E⊗e Jahn–Teller model with spin–orbit splitting and split frequencies: second level of a sector

A doublet (σz = ±1, σ₊ = σ₋† = |↑⟩⟨↓|) couples to the two circular components a and b of an untruncated vibration. In units of a's quantum,
H = a†a + 0.5b†b + 0.5σz + (aσ₊ + a†σ₋) + (b†σ₊ + bσ₋).
Enclose the second-lowest eigenvalue E among the states that H connects to |0,0,↓⟩ (no quanta in a, none in b).

Bounds, which may include a small safety margin, are rounded outwards (lower ones down, upper ones up). Gaps come from the printed numbers.

aσ₊ annihilates |0,0,↓⟩, and b†σ₊ and a†σ₋ alternately generate |0,0,↓⟩, |0,1,↑⟩, |1,1,↓⟩, |1,2,↑⟩, |2,2,↓⟩, …. In this chain d(n) = ⟨n|H|n⟩ and β(n) = ⟨n−1|H|n⟩², counting sites from 0.
|j,j,↓⟩: d(2j) = j + 0.5j − 0.5 = 1.5j − 0.5, β(2j) = j.
|j,j+1,↑⟩: d(2j+1) = j + 0.5(j+1) + 0.5 = 1.5j + 1, β(2j+1) = j+1.
Thus d = −0.5, 1, 1, 2.5, 2.5, 4, 4, 5.5, … and β = 0, 1, 1, 2, 2, 3, 3, 4, ….

For any weight q > 0, a link can lower the energy by at most qψ(n)² + (β/q)ψ(n−1)², by a completed square. So H ≥ diag R, with R(n) = d(n) − q(n) − β(n+1)/q(n+1) and q(0) = 0. For the tail, q(2j) = j and q(2j+1) = j+1 give
R(2j) = 1.5j − 0.5 − j − 1 = 0.5j − 1.5,
R(2j+1) = 1.5j + 1 − (j+1) − 1 = 0.5j − 1.
Beyond site 8, R(n) ≥ R(9) = 1 ≥ x = −0.299, so there the pivots of H − x, eliminated inwards by p(n) = d(n) − x − β(n+1)/p(n+1), are at least q(n). From q(9) = 5, rounding down:
p(8): 5.799 − 5/5 → 4.799
p(7): 5.799 − 4/4.799 → 4.965
p(6): 4.299 − 4/4.965 → 3.493
p(5): 4.299 − 3/3.493 → 3.44
p(4): 2.799 − 3/3.44 → 1.926
p(3): 2.799 − 2/1.926 → 1.76
p(2): 1.299 − 2/1.76 → 0.162
p(1): 1.299 − 1/0.162 → −4.874
p(0): −0.201 + 1/4.874 → 0.004
With one negative pivot, Sylvester's law of inertia allows at most one level below x, so E ≥ −0.299.

Cutting the chain after site 8 can only raise each level (Ritz). At x = −0.297, rounding up:
p(8): 5.797 → 5.797
p(7): 5.797 − 4/5.797 → 5.107
p(6): 4.297 − 4/5.107 → 3.514
p(5): 4.297 − 3/3.514 → 3.444
p(4): 2.797 − 3/3.444 → 1.926
p(3): 2.797 − 2/1.926 → 1.759
p(2): 1.297 − 2/1.759 → 0.16
p(1): 1.297 − 1/0.16 → −4.953
p(0): −0.203 + 1/4.953 → −0.001
Two are negative, so E < −0.297.

Likewise, with more digits and enough sites to converge, for levels 1 to 3:
level | uncoupled | lower | upper
1 | −0.5 | −1.1667 | −1.1666
2 | 1 | −0.2976 | −0.2975
3 | 1 | 0.6672 | 0.6673
Levels 1 and 2 stay at least 0.869 apart.

Levels 1 to 3 have the mean spacing D ≈ 0.917. Each row is a separate certificate, whose pivots keep more digits than the worked ones.
last site kept | lower (pivots) | upper (chain cut there) | gap/D | time
1 | −1.00 (tail) | 1.51 | 2.7 | 2 ms
2 | −0.50 (tail) | 0.41 | 0.99 | 2 ms
4 | −0.316 | −0.218 | 0.11 | 3 ms
7 | −0.2978 | −0.2966 | 0.0013 | 3 ms
9 | −0.297522 | −0.297500 | 2.4e-5 | 3 ms
12 | −0.297516034 | −0.297516011 | 2.5e-8 | 3 ms
(tail): set by the least R further out.

The uncertified eigenvector's largest weights are 36% on |1,1,↓⟩, 23% on |1,2,↑⟩ and 23% on |0,0,↓⟩, with ⟨a†a⟩ ≈ 0.941, ⟨b†b⟩ ≈ 1.22 and ⟨σz⟩ ≈ −0.447.